The equation of state of the spinless t–V model on the plaquette ladder

Spinless fermions move on an infinite one-dimensional lattice with sites A, B, C and D in each cell. Each cell's bonds, with the far end's cell offset in brackets, are of three types:
  α (in plaquettes): A–B, C–D, with t = 1, V = 0.5
  β (in plaquettes): A–C, B–D, with t = 1, V = 0.5
  γ (between plaquettes): B–A(1), D–C(1), with t = 0.8, V = 0.4
Each site has three bonds.

  H = Σ_bonds [−t T_ij + V n_i n_j],

with T_ij = c†_i c_j + h.c. and n_i = c†_i c_i. Let e(n) be the ground-state energy per site at n fermions per site. What do bounds on it prove about the chemical potential, the charge gap at n = 1/2 and phase separation?

Bounds are rounded outwards (lower ones down, upper ones up), and the lines' intercepts down; a tiny safety margin can shift even round values. Percentages come from the printed numbers.

Lower bounds come from Anderson's argument. In a symmetry-averaged state equivalent terms have equal means, so one cell of H − μ Σ n_i has the same mean as any cluster operator h with the same total coefficient for each type of term. That mean is at least the lowest level of h over all particle numbers. All sites are equivalent. The coefficients are optimized on the sites A0 B0 C0 D0 A1 C1, and then on A0 B0 C0 D0 A1 B1 C1 D1 A2 B2 C2 D2 A3, in 3 s a point. Sites are named by position, so B1 is site B of cell 1. Upper bounds are from matrix-product states of bond dimension up to 56. The gap between the two is given relative to the energy that the upper bound gains over uncorrelated sites, filled at random.

At n = 1/2, with sites numbered from 1 as listed, the coefficients on six sites, at μ = 0.43, round to
  h = −2(T_12 + T_34)/2 − 0.47 T_13 − 1.26 T_24 − 0.27 T_56 − 1.6(T_25 + T_46)/2 + (n_1 n_2 + n_3 n_4)/2 + 0.1 n_1 n_3 + 1.02 n_2 n_4 − 0.12 n_5 n_6 + 0.8(n_2 n_5 + n_4 n_6)/2 − 0.24(n_1 + n_3)/2 − 1.56(n_2 + n_4)/2 + 0.08(n_5 + n_6)/2.
With 0, 1, 2, … fermions the lowest levels are about 0.00, −2.76, −3.31, −3.475, −2.95, −2.04, 1.08. The proved minimum gives e ≥ [−3.4748 + 0.43 × 2]/4 = −0.6537.

The table's other lower bounds, including all those on 13 sites, come from separate certificates that are not shown. Unless stated otherwise, what follows uses the better lower bound in each row. Each certificate holds at every density, as a line of slope μ below e(n).
n | lower bound, 6 sites | lower bound, 13 sites | upper bound | uncorrelated sites | gap | the better bound's line
1/8 | −0.3501 | −0.3327 | −0.3266 | 0.0109 | 1.8% | −0.042 − 2.326n
1/4 | −0.5575 | −0.5366 | −0.5275 | 0.0438 | 1.6% | −0.3531 − 0.734n
3/8 | −0.6234 | −0.5881 | −0.5718 | 0.0984 | 2.4% | −0.5461 − 0.112n
1/2 | −0.6537 | −0.5582 | −0.5372 | 0.1750 | 2.9% | −0.9077 + 0.699n
7/12 | −0.5248 | −0.4711 | −0.4545 | 0.2382 | 2.4% | −1.2219 + 1.287n
5/8 | −0.4484 | −0.4131 | −0.3968 | 0.2734 | 2.4% | −1.3588 + 1.513n
3/4 | −0.2075 | −0.1866 | −0.1775 | 0.3938 | 1.6% | −1.7864 + 2.133n
5/6 | −0.0001 | 0.0451 | 0.0547 | 0.4861 | 2.2% | −2.6091 + 3.185n
7/8 | 0.1749 | 0.1923 | 0.1984 | 0.5359 | 1.8% | −3.068 + 3.726n
Exactly, e(0) = 0 and e(1) = 0.7.

Since e is convex, its slopes on either side of n lie between those of any chords to a lower and a higher density. The best chords give:
  n = 1/8: μ ≥ (−0.3327 − 0)/0.125 ≥ −2.67 and μ ≤ (−0.5275 + 0.3327)/0.125 ≤ −1.55
  n = 1/4: μ ≥ (−0.5366 + 0.3266)/0.125 ≥ −1.68 and μ ≤ (−0.5718 + 0.5366)/0.125 ≤ −0.28
  n = 3/8: μ ≥ (−0.5881 + 0.5275)/0.125 ≥ −0.49 and μ ≤ (−0.5372 + 0.5881)/0.125 ≤ 0.41
  n = 1/2: μ ≥ (−0.5582 + 0.5718)/0.125 ≥ 0.10 and μ ≤ (−0.4545 + 0.5582)/(1/12) ≤ 1.25
  n = 7/12: μ ≥ (−0.4711 + 0.5372)/(1/12) ≥ 0.79 and μ ≤ (−0.1775 + 0.4711)/(1/6) ≤ 1.77
  n = 5/8: μ ≥ (−0.4131 + 0.4545)/(1/24) ≥ 0.99 and μ ≤ (−0.1775 + 0.4131)/0.125 ≤ 1.89
  n = 3/4: μ ≥ (−0.1866 + 0.3968)/0.125 ≥ 1.68 and μ ≤ (0.0547 + 0.1866)/(1/12) ≤ 2.90
  n = 5/6: μ ≥ (0.0451 + 0.1775)/(1/12) ≥ 2.67 and μ ≤ (0.1984 − 0.0451)/(1/24) ≤ 3.68
  n = 7/8: μ ≥ (0.1923 − 0.0547)/(1/24) ≥ 3.30 and μ ≤ (0.7 − 0.1923)/0.125 ≤ 4.07
The charge gap at n = 1/2, the jump of the slope, is at most 1.25 − 0.10 = 1.15. Chords cannot show that it is positive.

If two densities coexist, e is linear between them. That rules out these pairs, and any that enclose them:
  0 and 1/4: mixed with weights 1/2 and 1/2, they have energy at least −0.2683, but e(1/8) ≤ −0.3266;
  1/8 and 3/8: mixed with weights 1/2 and 1/2, they have energy at least −0.4604, but e(1/4) ≤ −0.5275;
  1/4 and 1/2: mixed with weights 1/2 and 1/2, they have energy at least −0.5474, but e(3/8) ≤ −0.5718;
  3/8 and 7/12: mixed with weights 2/5 and 3/5, they have energy at least −0.5179, but e(1/2) ≤ −0.5372;
  1/2 and 3/4: mixed with weights 1/2 and 1/2, they have energy at least −0.3724, but e(5/8) ≤ −0.3968;
  5/8 and 5/6: mixed with weights 2/5 and 3/5, they have energy at least −0.1382, but e(3/4) ≤ −0.1775;
  3/4 and 7/8: mixed with weights 1/3 and 2/3, they have energy at least 0.0660, but e(5/6) ≤ 0.0547;
  5/6 and 1: mixed with weights 3/4 and 1/4, they have energy at least 0.2088, but e(7/8) ≤ 0.1984.

At a given μ the density minimizes e − μn. A line a + sn and a trial value Φ of e − μn then require a + (s − μ)n ≤ Φ.
  At μ = −1 the state with n = 1/4 reaches −0.2775, so n ≥ (−0.2775 + 0.0420)/(−2.326 + 1) ≥ 0.17 and n ≤ (−0.2775 + 0.3531)/(−0.734 + 1) ≤ 0.29.
  At μ = 0 the state with n = 3/8 reaches −0.5718, so n ≥ (−0.5718 + 0.3531)/(−0.734) ≥ 0.29 and n ≤ (−0.5718 + 0.9077)/0.699 ≤ 0.49.
  At μ = 1.5 the state with n = 5/8 reaches −1.3343, so n ≥ (−1.3343 + 0.9077)/(0.699 − 1.5) ≥ 0.53 and n ≤ (−1.3343 + 1.7864)/(2.133 − 1.5) ≤ 0.72.
  At μ = 2.5 the state with n = 3/4 reaches −2.0525, so n ≥ (−2.0525 + 1.7864)/(2.133 − 2.5) ≥ 0.72 and n ≤ (−2.0525 + 2.6091)/(3.185 − 2.5) ≤ 0.82.